Self-gravitating matter in 3D: 6 fermions (4 up, 2 down)

In the 3D continuum, with ħ = G = m = 1, 6 fermions (4 up, 2 down) have H = Σ pᵢ²/2 − Σ 1/rᵢⱼ, with 15 pairs. Bound the lowest energy E at zero total momentum.

Final and intermediate bounds are rounded outwards (lower ones down, upper ones up). Gaps come from the printed bounds.

1. Pairs. Since Σ pᵢ² = Σ (pᵢ − pⱼ)²/6, H is 1/3 of a sum over pairs of −∇² − 3/r, whose lowest even and odd levels are −9/4 and −9/16. Ignoring the Pauli principle, E ≥ −5·(9/4) = −11.25.
The swaps of internal states sum to at least the total content (column − row) of the Young diagram with rows 4, 2, which is 6 − 1 = 5. So on average at least 10 pairs are odd in space, and E ≥ −(1/3)(5·(9/4) + 10·(9/16)) = −5.625.

2. Each particle as a nucleus. Following Lévy-Leblond, H = Σᵢ Σⱼ (pⱼ²/10 − 1/(2rᵢⱼ)) over j ≠ i. For each i the other 5 are independent fermions with levels −5/(8n²), where n = 1, 2, 3, … has 1, 4, 9, … orbitals.
For six choices of i they fill the shells as 2, 3, and Σ 1/n² = 2 + 3/4 = 11/4.
So E ≥ −(5/8)·(6·(11/4)) = −165/16 ≥ −10.313.

3. A determinant. Fill the unit oscillator's orbitals, labelled by Cartesian quanta: (0,0,0) (1,0,0) (0,1,0) (0,0,1) for spin up; (0,0,0) (1,0,0) for spin down. The pair distribution follows from the form factors ⟨a|e^(ik·r)|b⟩, quoted without e^(−x/2), where x = k²/2. Each mode contributes the Laguerre polynomial Lₙ(y) on the diagonal, and the squared modulus (m!/n!)y^(n−m)[Lₘ^(n−m)(y)]² between m < n quanta, with y half the square of that component of k. The squared form factors between different orbitals average to x/3 for (0,0,0)(1,0,0), (0,0,0)(0,1,0), (0,0,0)(0,0,1); x²/15 for (1,0,0)(0,1,0), (1,0,0)(0,0,1), (0,1,0)(0,0,1).
Averaged over directions, the square of the diagonal form factors' sum is 36 − 16x + 28x²/15.
Exchange removes the sum of all squared moduli, 4 + x² (spin up) and 2 + x²/5 (spin down).
Halving the rest, Σ⟨e^(ik·rᵢⱼ)⟩ = (15 − 8x + x²/3)e^(−x). By Fourier transformation, xʲe^(−x) adds to ⟨rˢ⟩ the Gaussian's value times (−s/2)(1 − s/2)…(j − 1 − s/2).
In Σ⟨1/rᵢⱼ⟩ the powers of x count as 1, 1/2, 3/4 times √(2/π), which gives (15 − 4 + 1/4)·√(2/π) ≥ 8.9762.
No particle can lose a quantum, so the centre of mass is in its ground state, and the relative motion has the oscillator energy 4 + 15/2 = 23/2, half of it kinetic.
The best dilation gives E ≤ −8.9762²/23 ≤ −3.503. Jensen's inequality with Σ⟨rᵢⱼ²⟩ = 69 would have given only −15³/(69·23) ≤ −2.126.

Result: −5.625 ≤ E ≤ −3.503. Relative to the trial state's total binding, 3.503, the gaps are 221% (pairs), 60.6% (even and odd pairs) and 194% (Lévy-Leblond). As bosons in one Gaussian, the 6 would reach −(15·√(2/π))²/15 ≤ −9.549, so the Pauli principle costs at least 3.924.

Second case. With ħ = G = m = 1, 6 fermions (3 up, 3 down) have H = Σ pᵢ²/2 − Σ 1/rᵢⱼ, with 15 pairs.

1. Pairs. Since Σ pᵢ² = Σ (pᵢ − pⱼ)²/6, H is 1/3 of a sum over pairs of −∇² − 3/r, whose lowest even and odd levels are −9/4 and −9/16. Ignoring the Pauli principle, E ≥ −5·(9/4) = −11.25.
The swaps of internal states sum to at least the total content (column − row) of the Young diagram with rows 3, 3, which is 3 + 0 = 3. So on average at least 9 pairs are odd in space, and E ≥ −(1/3)(6·(9/4) + 9·(9/16)) = −99/16 ≥ −6.188.

2. Each particle as a nucleus. As in the last case.

3. A determinant. Fill the unit oscillator's orbitals, labelled by Cartesian quanta: (0,0,0) (1,0,0) (0,1,0) for both spins. The squared form factors between different orbitals average to x/3 for (0,0,0)(1,0,0), (0,0,0)(0,1,0); x²/15 for (1,0,0)(0,1,0).
Averaged over directions, the square of the diagonal form factors' sum is 36 − 16x + 32x²/15.
Exchange removes the sum of all squared moduli, 3 + 8x²/15 (each spin).
Halving the rest, Σ⟨e^(ik·rᵢⱼ)⟩ = (15 − 8x + 8x²/15)e^(−x).
In Σ⟨1/rᵢⱼ⟩ the powers of x count as 1, 1/2, 3/4 times √(2/π), which gives (15 − 4 + 0.4)·√(2/π) ≥ 9.0958.
No particle can lose a quantum, so the centre of mass is in its ground state, and the relative motion has the oscillator energy 4 + 15/2 = 23/2, half of it kinetic.
The best dilation gives E ≤ −9.0958²/23 ≤ −3.597. Jensen's inequality with Σ⟨rᵢⱼ²⟩ = 69 would have given only −15³/(69·23) ≤ −2.126.

Result: −6.188 ≤ E ≤ −3.597. Relative to the trial state's total binding, 3.597, the gaps are 213% (pairs), 72.0% (even and odd pairs) and 187% (Lévy-Leblond). As bosons in one Gaussian, the 6 would reach −(15·√(2/π))²/15 ≤ −9.549, so the Pauli principle costs at least 3.361.

Third case. With ħ = G = m = 1, 6 fermions with 2, 2 and 2 in three internal states have H = Σ pᵢ²/2 − Σ 1/rᵢⱼ, with 15 pairs.

1. Pairs. Since Σ pᵢ² = Σ (pᵢ − pⱼ)²/6, H is 1/3 of a sum over pairs of −∇² − 3/r, whose lowest even and odd levels are −9/4 and −9/16. Ignoring the Pauli principle, E ≥ −5·(9/4) = −11.25.
The swaps of internal states sum to at least the total content (column − row) of the Young diagram with rows 2, 2, 2, which is 1 − 1 − 3 = −3. So on average at least 6 pairs are odd in space, and E ≥ −(1/3)(9·(9/4) + 6·(9/16)) = −63/8 ≥ −7.88.

2. Each particle as a nucleus. Following Lévy-Leblond, H = Σᵢ Σⱼ (pⱼ²/10 − 1/(2rᵢⱼ)) over j ≠ i. For each i the other 5 are independent fermions with levels −5/(8n²), where n = 1, 2, 3, … has 1, 4, 9, … orbitals.
For six choices of i they fill the shells as 3, 2, and Σ 1/n² = 3 + 2/4 = 7/2.
So E ≥ −(5/8)·(6·(7/2)) = −105/8 ≥ −13.13.

3. A determinant. Fill the unit oscillator's orbitals, labelled by Cartesian quanta: (0,0,0) (1,0,0) for three internal states. The squared form factors between different orbitals average to x/3 for (0,0,0)(1,0,0).
Averaged over directions, the square of the diagonal form factors' sum is 36 − 12x + 1.8x².
Exchange removes the sum of all squared moduli, 2 + x²/5 (each of three internal states).
Halving the rest, Σ⟨e^(ik·rᵢⱼ)⟩ = (15 − 6x + 0.6x²)e^(−x).
In Σ⟨1/rᵢⱼ⟩ the powers of x count as 1, 1/2, 3/4 times √(2/π), which gives (15 − 3 + 0.45)·√(2/π) ≥ 9.9336.
No particle can lose a quantum, so the centre of mass is in its ground state, and the relative motion has the oscillator energy 3 + 15/2 = 21/2, half of it kinetic.
The best dilation gives E ≤ −9.9336²/21 ≤ −4.69. Jensen's inequality with Σ⟨rᵢⱼ²⟩ = 63 would have given only −15³/(63·21) ≤ −2.55.

Result: −7.88 ≤ E ≤ −4.69. Relative to the trial state's total binding, 4.69, the gaps are 140% (pairs), 68.0% (even and odd pairs) and 180% (Lévy-Leblond). As bosons in one Gaussian, the 6 would reach −(15·√(2/π))²/15 ≤ −9.54, so the Pauli principle costs at least 1.66.